# Squares that vanish on the high-spin state: the three half-filled orbitals of VCl⁺, taken as a quartet

VCl⁺. It lies along z. Bond lengths in Å: V–Cl 2.14. We keep 3 electrons in 3 localized ROHF/def2-SVP orbitals of the quartet, and freeze the other 36. Half filled in the mean field: 1 = dz²(V), 2 = dxy(V), 3 = dx²−y²(V).

H = Σ h_pq E_pq + ½ Σ (pq|rs) (E_pq E_rs − δ_qr E_ps), where E_pq = a†_p↑ a_q↑ + a†_p↓ a_q↓. It is defined by these rounded integrals, in millihartree, with h_pq = h_qp and (pq|rs) = (qp|rs) = (rs|pq). Any others are zero.
h11 = −2011, h22 = −2078, h33 = −2078
(11|11) = 694, (11|22) = 658, (11|33) = 658, (22|22) = 742, (22|33) = 710, (33|33) = 742
(12|12) = 34, (13|13) = 34, (23|23) = 16

Proved bounds are rounded outwards. Means, estimates and other approximate numbers below are rounded one at a time, so a list of them can miss its exact total in the last digit, and one that shows as zero may just be small.

The determinant |↑↑↑⟩, with every spin up, is the only one with its spin, so it is an exact eigenstate. Its energy is E₀ = −2011 − 2078 − 2078 + 658 + 658 + 710 − 34 − 34 − 16 = −4225. Is it the lowest state of 3 electrons, and by how much? The aim is to decide that by writing H − E₀ as a sum of squares |A|² = A†A with nothing left over.

Diagonalizing in floating point finds no lower state, so try to prove that there is none.

## Which squares can appear

The squares must add up to zero in this state, so each A must annihilate it. Write E12 for E_pq with p = 1 and q = 2, n1 = E11 and T12 = E12 + E21. The state has no singlet pair to remove and no room to add one, so P_pp = a_p↓ a_p↑ and P_pq = a_q↓ a_p↑ + a_p↓ a_q↑ annihilate it, and so do their adjoints. No electron can move either, so E_pq − δ_pq annihilates it too. Operators that remove a triplet pair don't, so the repulsion of triplet pairs has to be disposed of in some other way. Between the pairs pq and rs it is (pr|qs) − (ps|qr), with the lower triangle
12: 624
13: 0, 624
23: 0, 0, 694

## Cancelling the triplet repulsion

Each electron has two partners, so for any symmetric matrix λ we may subtract λ(1) + λ(2) from the repulsion of every pair if we add 2 λ to h. With three orbitals, λ has just as many elements as the triplet matrix, and cancels it exactly. The diagonal needs λ_pp + λ_qq = (pp|qq) − (pq|pq), and the rest λ_pq = (pq|rr) − (pr|rq), where r is the third orbital:
λ11 = 277, λ22 = 347, λ33 = 347

What remains is H − E₀ = Σ M_xy P_x†P_y + f. Between the pairs pq and rs, M is half of (pr|qs) + (ps|qr) for the shifted repulsion:
P11: 140
P22: 34, 48
P33: 34, 16, 48
P12: 0, 0, 0, 34
P13: 0, 0, 0, 0, 34
P23: 0, 0, 0, 0, 0, 16
The one-electron part f vanishes in the high-spin state. With its highest level taken as zero, it is
f = 73 − 73 n1

## Paying for the one-electron part

Let N_s = Σ |P_pp|² + ½ Σ_{p<q} |P_pq|² count the singlet pairs. It equals (3.75 − S(S + 1))/2 for total spin S, and so does the same sum for the adjoints. Call the margin of a matrix the largest γ for which its quadratic form is still a sum of squares after subtracting γ N_s. It is the lowest eigenvalue between normalized pairs, which we round down and check exactly. M has the margin 32, but f favours pairing the electrons in its lowest eigenvectors, and has to be paid for first.

The squares of the adjoints supply one-electron terms. For different p, q and r,
P_pp P_pp† − P_pp† P_pp = 1 − n_p
P_pq P_pq† − P_pq† P_pq = 2 − n_p − n_q
P_pq P_pp† − P_pp† P_pq = −E_pq
P_rq P_rp† − P_rp† P_rq = −E_pq
So look for a symmetric Q with Σ Q_xy (P_y P_x† − P_x† P_y) = f, up to a multiple of the fixed number of electrons. Then what remains is Σ Q_xy P_y P_x† + Σ (M − Q)_xy P_x†P_y. The simplest solution pays for each level with its own P_pp, and for each hop with the P_pp of the lower of its two orbitals:
Q(P11, P11) = 73
Q has the margin 0 and M − Q has 17.3, so H − E₀ ≥ 17.3 N_s.

There are more unknowns than equations, so the other pairs can share the load. A numerical search for the largest total margin reaches about 32.0 (computed, not proved), and its rounded Q is
Q(P11, P11) = 60, Q(P22, P22) = 1, Q(P33, P33) = 1, Q(P12, P12) = 14, Q(P13, P13) = 14, Q(P11, P22) = 7, Q(P11, P33) = 7, Q(P22, P33) = 1
Q has the margin 0 and M − Q has 31.7, so H − E₀ ≥ 31.7 N_s.

## Result

So it is proved that the multiplet with S = 3/2 is the only ground state of this Hamiltonian, as Hund's first rule would suggest, with the energy −4225 exactly, and that every other spin lies above it by at least the amount in the table. Only these orbitals take part, and they were optimized for one spin, so this doesn't settle the molecule's own spin.
The last column comes from diagonalizing in floating point, and isn't part of the proof.

| S | N_s | lower bound on its energy minus E₀ | computed |
| --- | --- | --- | --- |
| 1/2 | 1.5 | 47.55 | 66.0 |

# The same method for the three half-filled orbitals of VCl⁺ with its V–Cl bond stretched to 2.75 Å, taken as a quartet

VCl⁺, with its V–Cl bond stretched from 2.14 to 2.75 Å. It lies along z. We keep 3 electrons in 3 localized ROHF/def2-SVP orbitals of the quartet, and freeze the other 36. Half filled in the mean field: 1 = dz²(V), 2 = dxy(V), 3 = dx²−y²(V).

H = Σ h_pq E_pq + ½ Σ (pq|rs) (E_pq E_rs − δ_qr E_ps), where E_pq = a†_p↑ a_q↑ + a†_p↓ a_q↓. It is defined by these rounded integrals, in millihartree, with h_pq = h_qp and (pq|rs) = (qp|rs) = (rs|pq). Any others are zero.
h11 = −2147, h22 = −2167, h33 = −2167
(11|11) = 745, (11|22) = 684, (11|33) = 684, (22|22) = 752, (22|33) = 719, (33|33) = 752
(12|12) = 35, (13|13) = 35, (23|23) = 16

The determinant |↑↑↑⟩, with every spin up, is the only one with its spin, so it is an exact eigenstate. Its energy is E₀ = −2147 − 2167 − 2167 + 684 + 684 + 719 − 35 − 35 − 16 = −4480. Is it the lowest state of 3 electrons, and by how much? The aim is to decide that by writing H − E₀ as a sum of squares |A|² = A†A with nothing left over.

Diagonalizing in floating point finds no lower state, so try to prove that there is none.

## Which squares can appear

The state has no singlet pair to remove and no room to add one, so P_pp = a_p↓ a_p↑ and P_pq = a_q↓ a_p↑ + a_p↓ a_q↑ annihilate it, and so do their adjoints. Operators that remove a triplet pair don't, so the repulsion of triplet pairs has to be disposed of in some other way. Between the pairs pq and rs it is (pr|qs) − (ps|qr), with the lower triangle
12: 649
13: 0, 649
23: 0, 0, 703

## Cancelling the triplet repulsion

Each electron has two partners, so for any symmetric matrix λ we may subtract λ(1) + λ(2) from the repulsion of every pair if we add 2 λ to h. The diagonal needs λ_pp + λ_qq = (pp|qq) − (pq|pq), and the rest λ_pq = (pq|rr) − (pr|rq), where r is the third orbital:
λ11 = 297.5, λ22 = 351.5, λ33 = 351.5

What remains is H − E₀ = Σ M_xy P_x†P_y + f. Between the pairs pq and rs, M is half of (pr|qs) + (ps|qr) for the shifted repulsion:
P11: 150
P22: 35, 49
P33: 35, 16, 49
P12: 0, 0, 0, 35
P13: 0, 0, 0, 0, 35
P23: 0, 0, 0, 0, 0, 16
The one-electron part f vanishes in the high-spin state. With its highest level taken as zero, it is
f = 88 − 88 n1

## Paying for the one-electron part

Let N_s = Σ |P_pp|² + ½ Σ_{p<q} |P_pq|² count the singlet pairs. It equals (3.75 − S(S + 1))/2 for total spin S, and so does the same sum for the adjoints. M has the margin 32, but f favours pairing the electrons in its lowest eigenvectors, and has to be paid for first.

The simplest solution pays for each level with its own P_pp, and for each hop with the P_pp of the lower of its two orbitals:
Q(P11, P11) = 88
Q has the margin 0 and M − Q has 13.9, so H − E₀ ≥ 13.9 N_s.

A numerical search for the largest total margin reaches about 32.0 (computed, not proved), and its rounded Q is
Q(P11, P11) = 71, Q(P22, P22) = 1, Q(P33, P33) = 1, Q(P12, P12) = 18, Q(P13, P13) = 18, Q(P11, P22) = 8, Q(P11, P33) = 8, Q(P22, P33) = 1
Q has the margin 0 and M − Q has 31.9, so H − E₀ ≥ 31.9 N_s.

## Result

So it is proved that the multiplet with S = 3/2 is the only ground state of this Hamiltonian, as Hund's first rule would suggest, with the energy −4480 exactly, and that every other spin lies above it by at least the amount in the table. Only these orbitals take part, and they were optimized for one spin, so this doesn't settle the molecule's own spin.
The last column comes from diagonalizing in floating point, and isn't part of the proof.

| S | N_s | lower bound on its energy minus E₀ | computed |
| --- | --- | --- | --- |
| 1/2 | 1.5 | 47.85 | 67.0 |

# The same method for the three half-filled orbitals of CoOH⁺ with its O–H bond stretched to 1.50 Å, taken as a quartet

CoOH⁺, with its O–H bond stretched from 0.96 to 1.50 Å. It lies in the xy plane. Bond lengths in Å: Co–O 1.70. We keep 3 electrons in 3 localized ROHF/def2-SVP orbitals of the quartet, and freeze the other 32. Half filled in the mean field: 1 = d′(Co), 2 = d′′(Co), 3 = dyz(Co).

H = Σ h_pq E_pq + ½ Σ (pq|rs) (E_pq E_rs − δ_qr E_ps), where E_pq = a†_p↑ a_q↑ + a†_p↓ a_q↓. It is defined by these rounded integrals, in millihartree, with h_pq = h_qp and (pq|rs) = (qp|rs) = (rs|pq). Any others are zero.
h11 = −2702, h22 = −2690, h33 = −2692, h12 = −18
(11|11) = 938, (11|22) = 884, (11|33) = 885, (22|22) = 932, (22|33) = 880, (33|33) = 957
(12|12) = 26, (13|13) = 31, (23|23) = 32
(11|12) = 16, (22|12) = 16, (33|12) = 5
(13|23) = 6

The determinant |↑↑↑⟩, with every spin up, is the only one with its spin, so it is an exact eigenstate. Its energy is E₀ = −2702 − 2690 − 2692 + 884 + 885 + 880 − 26 − 31 − 32 = −5524. Is it the lowest state of 3 electrons, and by how much? The aim is to decide that by writing H − E₀ as a sum of squares |A|² = A†A with nothing left over.

Diagonalizing in floating point finds no lower state, so try to prove that there is none.

## Which squares can appear

The state has no singlet pair to remove and no room to add one, so P_pp = a_p↓ a_p↑ and P_pq = a_q↓ a_p↑ + a_p↓ a_q↑ annihilate it, and so do their adjoints. Operators that remove a triplet pair don't, so the repulsion of triplet pairs has to be disposed of in some other way. Between the pairs pq and rs it is (pr|qs) − (ps|qr), with the lower triangle
12: 858
13: 0, 854
23: 0, −1, 848

## Cancelling the triplet repulsion

Each electron has two partners, so for any symmetric matrix λ we may subtract λ(1) + λ(2) from the repulsion of every pair if we add 2 λ to h. The diagonal needs λ_pp + λ_qq = (pp|qq) − (pq|pq), and the rest λ_pq = (pq|rr) − (pr|rq), where r is the third orbital:
λ11 = 432, λ22 = 426, λ33 = 422, λ12 = −1

What remains is H − E₀ = Σ M_xy P_x†P_y + f. Between the pairs pq and rs, M is half of (pr|qs) + (ps|qr) for the shifted repulsion:
P11: 74
P22: 26, 80
P33: 31, 32, 113
P12: 17, 17, 6, 26
P13: 0, 0, 0, 0, 31
P23: 0, 0, 0, 0, 6, 32
The one-electron part f vanishes in the high-spin state. With its highest level taken as zero, it is
f = 10 − 10 n3 − 20 T12

## Paying for the one-electron part

Let N_s = Σ |P_pp|² + ½ Σ_{p<q} |P_pq|² count the singlet pairs. It equals (3.75 − S(S + 1))/2 for total spin S, and so does the same sum for the adjoints. M has the margin 32.3, but f favours pairing the electrons in its lowest eigenvectors, and has to be paid for first.

The simplest solution pays for each level with its own P_pp, and for each hop with the P_pp of the lower of its two orbitals:
Q(P33, P33) = 10, Q(P11, P12) = 20
Q has the margin −28.3 and M − Q has 30.6, so H − E₀ ≥ 2.3 N_s.

A numerical search for the largest total margin reaches about 32.3 (computed, not proved), and its rounded Q is
Q(P11, P11) = 8, Q(P22, P22) = 7, Q(P33, P33) = 10, Q(P12, P12) = 3, Q(P13, P13) = 10, Q(P23, P23) = 11, Q(P11, P22) = 7, Q(P11, P12) = 5, Q(P22, P12) = 4, Q(P33, P12) = −2, Q(P13, P23) = 11
Q has the margin −1.1 and M − Q has 32, so H − E₀ ≥ 30.9 N_s.

## Result

So it is proved that the multiplet with S = 3/2 is the only ground state of this Hamiltonian, as Hund's first rule would suggest, with the energy −5524 exactly, and that every other spin lies above it by at least the amount in the table. Only these orbitals take part, and they were optimized for one spin, so this doesn't settle the molecule's own spin.
The last column comes from diagonalizing in floating point, and isn't part of the proof.

| S | N_s | lower bound on its energy minus E₀ | computed |
| --- | --- | --- | --- |
| 1/2 | 1.5 | 46.35 | 76.3 |

# The same method for the four half-filled orbitals of Fe(CN)H, taken as a quintet

Fe(CN)H, linear at the metal. It lies along z. Bond lengths in Å: Fe–C 1.92; C–N 1.17; Fe–H 1.60. We keep 4 electrons in 4 localized ROHF/def2-SVP orbitals of the quintet, and freeze the other 36. Half filled in the mean field: 1 = d(Fe), 2 = dxy(Fe), 3 = dxz(Fe), 4 = d′(Fe).

H = Σ h_pq E_pq + ½ Σ (pq|rs) (E_pq E_rs − δ_qr E_ps), where E_pq = a†_p↑ a_q↑ + a†_p↓ a_q↓. It is defined by these rounded integrals, in millihartree, with h_pq = h_qp and (pq|rs) = (qp|rs) = (rs|pq). Any others are zero.
h11 = −3222, h22 = −3220, h33 = −3197, h44 = −2997, h14 = −39
(11|11) = 923, (11|22) = 884, (11|33) = 868, (11|44) = 805, (22|22) = 935, (22|33) = 859, (22|44) = 815, (33|33) = 929, (33|44) = 822, (44|44) = 843
(12|12) = 22, (13|13) = 29, (14|14) = 39, (23|23) = 36, (24|24) = 36, (34|34) = 31
(11|14) = 17, (22|14) = 29, (33|14) = −5, (44|14) = 16
(12|24) = −6, (13|34) = 11

The determinant |↑↑↑↑⟩, with every spin up, is the only one with its spin, so it is an exact eigenstate. Its energy is E₀ = −3222 − 3220 − 3197 − 2997 + 884 + 868 + 805 + 859 + 815 + 822 − 22 − 29 − 39 − 36 − 36 − 31 = −7776. Is it the lowest state of 4 electrons, and by how much? The aim is to decide that by writing H − E₀ as a sum of squares |A|² = A†A with nothing left over.

Diagonalizing in floating point finds no lower state, so try to prove that there is none.

## Which squares can appear

The state has no singlet pair to remove and no room to add one, so P_pp = a_p↓ a_p↑ and P_pq = a_q↓ a_p↑ + a_p↓ a_q↑ annihilate it, and so do their adjoints. Operators that remove a triplet pair don't, so the repulsion of triplet pairs has to be disposed of in some other way. Between the pairs pq and rs it is (pr|qs) − (ps|qr), with the lower triangle
12: 862
13: 0, 839
14: 0, 0, 766
23: 0, 0, 0, 823
24: −35, 0, 0, 0, 779
34: 0, 16, 0, 0, 0, 791

## Cancelling the triplet repulsion

Each electron has three partners, so for any symmetric matrix λ we may subtract λ(1) + λ(2) from the repulsion of every pair if we add 3 λ to h. The least-squares choice is λ = (v − tr v/6)/2, where v_pq = Σ_r ((pq|rr) − (pr|rq)) is the mean field. Rounded, it is
λ11 = 424, λ22 = 422, λ33 = 417, λ44 = 358, λ14 = 10

That leaves a much smaller triplet repulsion w,
12: 16
13: 0, −2
14: 0, 0, −16
23: 0, 0, 0, −16
24: −25, 0, 0, 0, −1
34: 0, 26, 0, 0, 0, 16
Take w_pq,rs to be antisymmetric in p, q and in r, s. Up to one-electron terms, this repulsion is ¼ Σ w_pq,rs (E_rp − δ_rp)†(E_qs − δ_qs), summed over all four indices, which is a quadratic form in operators that annihilate the state. Its lowest eigenvalue is at least −9.5, so it becomes a sum of squares when 9.5 Σ |E_pq − δ_pq|² is added. That sum is four times the number of singlet pairs, so 38 comes off the energy of every singlet pair. The one-electron terms, ¾ Σ w_pr,qr E_pq, are −1.5 n1 − 0.75 n2 − 1.5 n3 − 0.75 n4 − 0.75 T14, and they join h.

What remains is H − E₀ ≥ Σ M_xy P_x†P_y + f. Between the pairs pq and rs, M is half of (pr|qs) + (ps|qr) for the shifted repulsion, less 38 on the diagonal for each P_pp and 19 for each P_pq, as those have the squared norm 2:
P11: 37
P22: 22, 53
P33: 29, 36, 57
P44: 39, 36, 31, 89
P12: 0, 0, 0, 0, 11
P13: 0, 0, 0, 0, 0, 9
P14: 7, −6, 11, 6, 0, 0, 12
P23: 0, 0, 0, 0, 0, 0, 0, 9
P24: 0, 0, 0, 0, 6.5, 0, 0, 0, 16.5
P34: 0, 0, 0, 0, 0, −2, 0, 0, 0, 20
The one-electron part f vanishes in the high-spin state. With its highest level taken as zero, it is
f = 82.5 − 27.75 n1 − 31 n2 − 23.75 n3 − 9.75 T14

## Paying for the one-electron part

Let N_s = Σ |P_pp|² + ½ Σ_{p<q} |P_pq|² count the singlet pairs. It equals (6 − S(S + 1))/2 for total spin S, and so does the same sum for the adjoints. M has the margin 3.3, but f favours pairing the electrons in its lowest eigenvectors, and has to be paid for first.

The simplest solution pays for each level with its own P_pp, and for each hop with the P_pp of the lower of its two orbitals:
Q(P11, P11) = 27.75, Q(P22, P22) = 31, Q(P33, P33) = 23.75, Q(P11, P14) = 9.75
Q has the margin −5.7 and M − Q has −21, so H − E₀ ≥ −26.7 N_s.

A numerical search for the largest total margin reaches about 3.4 (computed, not proved), and its rounded Q is
Q(P11, P11) = 14, Q(P22, P22) = 17.25, Q(P33, P33) = 14, Q(P44, P44) = 0.25, Q(P12, P12) = 9, Q(P13, P13) = 7, Q(P14, P14) = 2, Q(P23, P23) = 7, Q(P24, P24) = 2, Q(P11, P33) = 9, Q(P11, P44) = 1, Q(P11, P14) = 4.75, Q(P22, P33) = 12, Q(P22, P14) = −4, Q(P12, P24) = 4, Q(P13, P34) = 1
Q has the margin −1.1 and M − Q has 3, so H − E₀ ≥ 1.9 N_s.

## Result

So it is proved that the multiplet with S = 2 is the only ground state of this Hamiltonian, as Hund's first rule would suggest, with the energy −7776 exactly, and that every other spin lies above it by at least the amount in the table. Only these orbitals take part, and they were optimized for one spin, so this doesn't settle the molecule's own spin.
The last column comes from diagonalizing in floating point, and isn't part of the proof.

| S | N_s | lower bound on its energy minus E₀ | computed |
| --- | --- | --- | --- |
| 1 | 2 | 3.8 | 95.1 |
| 0 | 3 | 5.7 | 142.2 |

# The same method for the four half-filled orbitals of Fe(CN)H with its Fe–H bond stretched to 1.85 Å, taken as a quintet

Fe(CN)H, linear at the metal, with its Fe–H bond stretched from 1.60 to 1.85 Å. It lies along z. Bond lengths in Å: C–N 1.17. We keep 4 electrons in 4 localized ROHF/def2-SVP orbitals of the quintet, and freeze the other 36. Half filled in the mean field: 1 = d(Fe), 2 = dxy(Fe), 3 = dxz(Fe), 4 = d′(Fe).

H = Σ h_pq E_pq + ½ Σ (pq|rs) (E_pq E_rs − δ_qr E_ps), where E_pq = a†_p↑ a_q↑ + a†_p↓ a_q↓. It is defined by these rounded integrals, in millihartree, with h_pq = h_qp and (pq|rs) = (qp|rs) = (rs|pq). Any others are zero.
h11 = −3249, h22 = −3242, h33 = −3220, h44 = −3048, h14 = −26
(11|11) = 927, (11|22) = 887, (11|33) = 871, (11|44) = 817, (22|22) = 936, (22|33) = 860, (22|44) = 825, (33|33) = 930, (33|44) = 834, (44|44) = 865
(12|12) = 22, (13|13) = 29, (14|14) = 40, (23|23) = 36, (24|24) = 37, (34|34) = 31
(11|14) = 12, (22|14) = 25, (33|14) = −9, (44|14) = 12
(12|24) = −6, (13|34) = 11

The determinant |↑↑↑↑⟩, with every spin up, is the only one with its spin, so it is an exact eigenstate. Its energy is E₀ = −3249 − 3242 − 3220 − 3048 + 887 + 871 + 817 + 860 + 825 + 834 − 22 − 29 − 40 − 36 − 37 − 31 = −7860. Is it the lowest state of 4 electrons, and by how much? The aim is to decide that by writing H − E₀ as a sum of squares |A|² = A†A with nothing left over.

Diagonalizing in floating point finds no lower state, so try to prove that there is none.

## Which squares can appear

The state has no singlet pair to remove and no room to add one, so P_pp = a_p↓ a_p↑ and P_pq = a_q↓ a_p↑ + a_p↓ a_q↑ annihilate it, and so do their adjoints. Operators that remove a triplet pair don't, so the repulsion of triplet pairs has to be disposed of in some other way. Between the pairs pq and rs it is (pr|qs) − (ps|qr), with the lower triangle
12: 865
13: 0, 842
14: 0, 0, 777
23: 0, 0, 0, 824
24: −31, 0, 0, 0, 788
34: 0, 20, 0, 0, 0, 803

## Cancelling the triplet repulsion

Each electron has three partners, so for any symmetric matrix λ we may subtract λ(1) + λ(2) from the repulsion of every pair if we add 3 λ to h. The least-squares choice is λ = (v − tr v/6)/2, where v_pq = Σ_r ((pq|rr) − (pr|rq)) is the mean field. Rounded, it is
λ11 = 426, λ22 = 422, λ33 = 418, λ44 = 368, λ14 = 6

That leaves a much smaller triplet repulsion w,
12: 17
13: 0, −2
14: 0, 0, −17
23: 0, 0, 0, −16
24: −25, 0, 0, 0, −2
34: 0, 26, 0, 0, 0, 17
Up to one-electron terms, this repulsion is ¼ Σ w_pq,rs (E_rp − δ_rp)†(E_qs − δ_qs), summed over all four indices, which is a quadratic form in operators that annihilate the state. Its lowest eigenvalue is at least −9.5, so it becomes a sum of squares when 9.5 Σ |E_pq − δ_pq|² is added. That sum is four times the number of singlet pairs, so 38 comes off the energy of every singlet pair. The one-electron terms, ¾ Σ w_pr,qr E_pq, are −1.5 n1 − 0.75 n2 − 0.75 n3 − 1.5 n4 − 0.75 T14, and they join h.

What remains is H − E₀ ≥ Σ M_xy P_x†P_y + f. Between the pairs pq and rs, M is half of (pr|qs) + (ps|qr) for the shifted repulsion, less 38 on the diagonal for each P_pp and 19 for each P_pq, as those have the squared norm 2:
P11: 37
P22: 22, 54
P33: 29, 36, 56
P44: 40, 37, 31, 91
P12: 0, 0, 0, 0, 11.5
P13: 0, 0, 0, 0, 0, 9
P14: 6, −6, 11, 6, 0, 0, 12.5
P23: 0, 0, 0, 0, 0, 0, 0, 9
P24: 0, 0, 0, 0, 6.5, 0, 0, 0, 17
P34: 0, 0, 0, 0, 0, −2, 0, 0, 0, 20.5
The one-electron part f vanishes in the high-spin state. With its highest level taken as zero, it is
f = 79.5 − 27 n1 − 31.25 n2 − 21.25 n3 − 8.75 T14

## Paying for the one-electron part

Let N_s = Σ |P_pp|² + ½ Σ_{p<q} |P_pq|² count the singlet pairs. It equals (6 − S(S + 1))/2 for total spin S, and so does the same sum for the adjoints. M has the margin 3.4, but f favours pairing the electrons in its lowest eigenvectors, and has to be paid for first.

The simplest solution pays for each level with its own P_pp, and for each hop with the P_pp of the lower of its two orbitals:
Q(P11, P11) = 27, Q(P22, P22) = 31.25, Q(P33, P33) = 21.25, Q(P11, P14) = 8.75
Q has the margin −4.9 and M − Q has −20.3, so H − E₀ ≥ −25.2 N_s.

A numerical search for the largest total margin reaches about 3.5 (computed, not proved), and its rounded Q is
Q(P11, P11) = 13, Q(P22, P22) = 16.25, Q(P33, P33) = 11.25, Q(P44, P44) = 1, Q(P12, P12) = 10, Q(P13, P13) = 7, Q(P14, P14) = 1, Q(P23, P23) = 7, Q(P24, P24) = 2, Q(P11, P33) = 8, Q(P11, P14) = 2.75, Q(P22, P33) = 10, Q(P22, P14) = −4, Q(P33, P14) = −1, Q(P12, P24) = 5, Q(P13, P34) = 1
Q has the margin −1.1 and M − Q has 2.6, so H − E₀ ≥ 1.5 N_s.

## Result

So it is proved that the multiplet with S = 2 is the only ground state of this Hamiltonian, as Hund's first rule would suggest, with the energy −7860 exactly, and that every other spin lies above it by at least the amount in the table. Only these orbitals take part, and they were optimized for one spin, so this doesn't settle the molecule's own spin.
The last column comes from diagonalizing in floating point, and isn't part of the proof.

| S | N_s | lower bound on its energy minus E₀ | computed |
| --- | --- | --- | --- |
| 1 | 2 | 3 | 96.3 |
| 0 | 3 | 4.5 | 143.8 |

# The same method for the four half-filled orbitals of Fe(CN)H with its Fe–H bond stretched to 2.55 Å, taken as a quintet

Fe(CN)H, linear at the metal, with its Fe–H bond stretched from 1.60 to 2.55 Å. It lies along z. Bond lengths in Å: C–N 1.17. We keep 4 electrons in 4 localized ROHF/def2-SVP orbitals of the quintet, and freeze the other 36. Half filled in the mean field: 1 = d(Fe), 2 = dxy(Fe), 3 = dxz(Fe), 4 = d′(Fe).

H = Σ h_pq E_pq + ½ Σ (pq|rs) (E_pq E_rs − δ_qr E_ps), where E_pq = a†_p↑ a_q↑ + a†_p↓ a_q↓. It is defined by these rounded integrals, in millihartree, with h_pq = h_qp and (pq|rs) = (qp|rs) = (rs|pq). Any others are zero.
h11 = −3296, h22 = −3285, h33 = −3265, h44 = −3118, h14 = −15
(11|11) = 931, (11|22) = 889, (11|33) = 873, (11|44) = 828, (22|22) = 937, (22|33) = 862, (22|44) = 835, (33|33) = 932, (33|44) = 845, (44|44) = 886
(12|12) = 23, (13|13) = 29, (14|14) = 40, (23|23) = 36, (24|24) = 38, (34|34) = 32
(11|14) = 9, (22|14) = 22, (33|14) = −13, (44|14) = 8
(12|24) = −6, (13|34) = 11

The determinant |↑↑↑↑⟩, with every spin up, is the only one with its spin, so it is an exact eigenstate. Its energy is E₀ = −3296 − 3285 − 3265 − 3118 + 889 + 873 + 828 + 862 + 835 + 845 − 23 − 29 − 40 − 36 − 38 − 32 = −8030. Is it the lowest state of 4 electrons, and by how much? The aim is to decide that by writing H − E₀ as a sum of squares |A|² = A†A with nothing left over.

Diagonalizing in floating point finds no lower state, so try to prove that there is none.

## Which squares can appear

The state has no singlet pair to remove and no room to add one, so P_pp = a_p↓ a_p↑ and P_pq = a_q↓ a_p↑ + a_p↓ a_q↑ annihilate it, and so do their adjoints. Operators that remove a triplet pair don't, so the repulsion of triplet pairs has to be disposed of in some other way. Between the pairs pq and rs it is (pr|qs) − (ps|qr), with the lower triangle
12: 866
13: 0, 844
14: 0, 0, 788
23: 0, 0, 0, 826
24: −28, 0, 0, 0, 797
34: 0, 24, 0, 0, 0, 813

## Cancelling the triplet repulsion

Each electron has three partners, so for any symmetric matrix λ we may subtract λ(1) + λ(2) from the repulsion of every pair if we add 3 λ to h. The least-squares choice is λ = (v − tr v/6)/2, where v_pq = Σ_r ((pq|rr) − (pr|rq)) is the mean field. Rounded, it is
λ11 = 427, λ22 = 422, λ33 = 419, λ44 = 377, λ14 = 2

That leaves a much smaller triplet repulsion w,
12: 17
13: 0, −2
14: 0, 0, −16
23: 0, 0, 0, −15
24: −26, 0, 0, 0, −2
34: 0, 26, 0, 0, 0, 17
Up to one-electron terms, this repulsion is ¼ Σ w_pq,rs (E_rp − δ_rp)†(E_qs − δ_qs), summed over all four indices, which is a quadratic form in operators that annihilate the state. Its lowest eigenvalue is at least −10, so it becomes a sum of squares when 10 Σ |E_pq − δ_pq|² is added. That sum is four times the number of singlet pairs, so 40 comes off the energy of every singlet pair. The one-electron terms, ¾ Σ w_pr,qr E_pq, are −0.75 n1 − 0.75 n4, and they join h.

What remains is H − E₀ ≥ Σ M_xy P_x†P_y + f. Between the pairs pq and rs, M is half of (pr|qs) + (ps|qr) for the shifted repulsion, less 40 on the diagonal for each P_pp and 20 for each P_pq, as those have the squared norm 2:
P11: 37
P22: 23, 53
P33: 29, 36, 54
P44: 40, 38, 32, 92
P12: 0, 0, 0, 0, 11.5
P13: 0, 0, 0, 0, 0, 8
P14: 7, −6, 11, 6, 0, 0, 12
P23: 0, 0, 0, 0, 0, 0, 0, 8.5
P24: 0, 0, 0, 0, 7, 0, 0, 0, 17
P34: 0, 0, 0, 0, 0, −2, 0, 0, 0, 20.5
The one-electron part f vanishes in the high-spin state. With its highest level taken as zero, it is
f = 79.5 − 28 n1 − 31.25 n2 − 20.25 n3 − 9 T14

## Paying for the one-electron part

Let N_s = Σ |P_pp|² + ½ Σ_{p<q} |P_pq|² count the singlet pairs. It equals (6 − S(S + 1))/2 for total spin S, and so does the same sum for the adjoints. M has the margin 2.5, but f favours pairing the electrons in its lowest eigenvectors, and has to be paid for first.

The simplest solution pays for each level with its own P_pp, and for each hop with the P_pp of the lower of its two orbitals:
Q(P11, P11) = 28, Q(P22, P22) = 31.25, Q(P33, P33) = 20.25, Q(P11, P14) = 9
Q has the margin −5 and M − Q has −20.3, so H − E₀ ≥ −25.3 N_s.

A numerical search for the largest total margin reaches about 2.5 (computed, not proved), and its rounded Q is
Q(P11, P11) = 14, Q(P22, P22) = 16.25, Q(P33, P33) = 11.25, Q(P12, P12) = 10, Q(P13, P13) = 6, Q(P14, P14) = 2, Q(P23, P23) = 7, Q(P24, P24) = 2, Q(P11, P33) = 7, Q(P11, P14) = 3, Q(P22, P33) = 11, Q(P22, P14) = −4, Q(P33, P14) = −1, Q(P12, P24) = 5, Q(P13, P34) = 1
Q has the margin −0.9 and M − Q has 1.8, so H − E₀ ≥ 0.9 N_s.

## Result

So it is proved that the multiplet with S = 2 is the only ground state of this Hamiltonian, as Hund's first rule would suggest, with the energy −8030 exactly, and that every other spin lies above it by at least the amount in the table. Only these orbitals take part, and they were optimized for one spin, so this doesn't settle the molecule's own spin.
The last column comes from diagonalizing in floating point, and isn't part of the proof.

| S | N_s | lower bound on its energy minus E₀ | computed |
| --- | --- | --- | --- |
| 1 | 2 | 1.8 | 97.7 |
| 0 | 3 | 2.7 | 144.9 |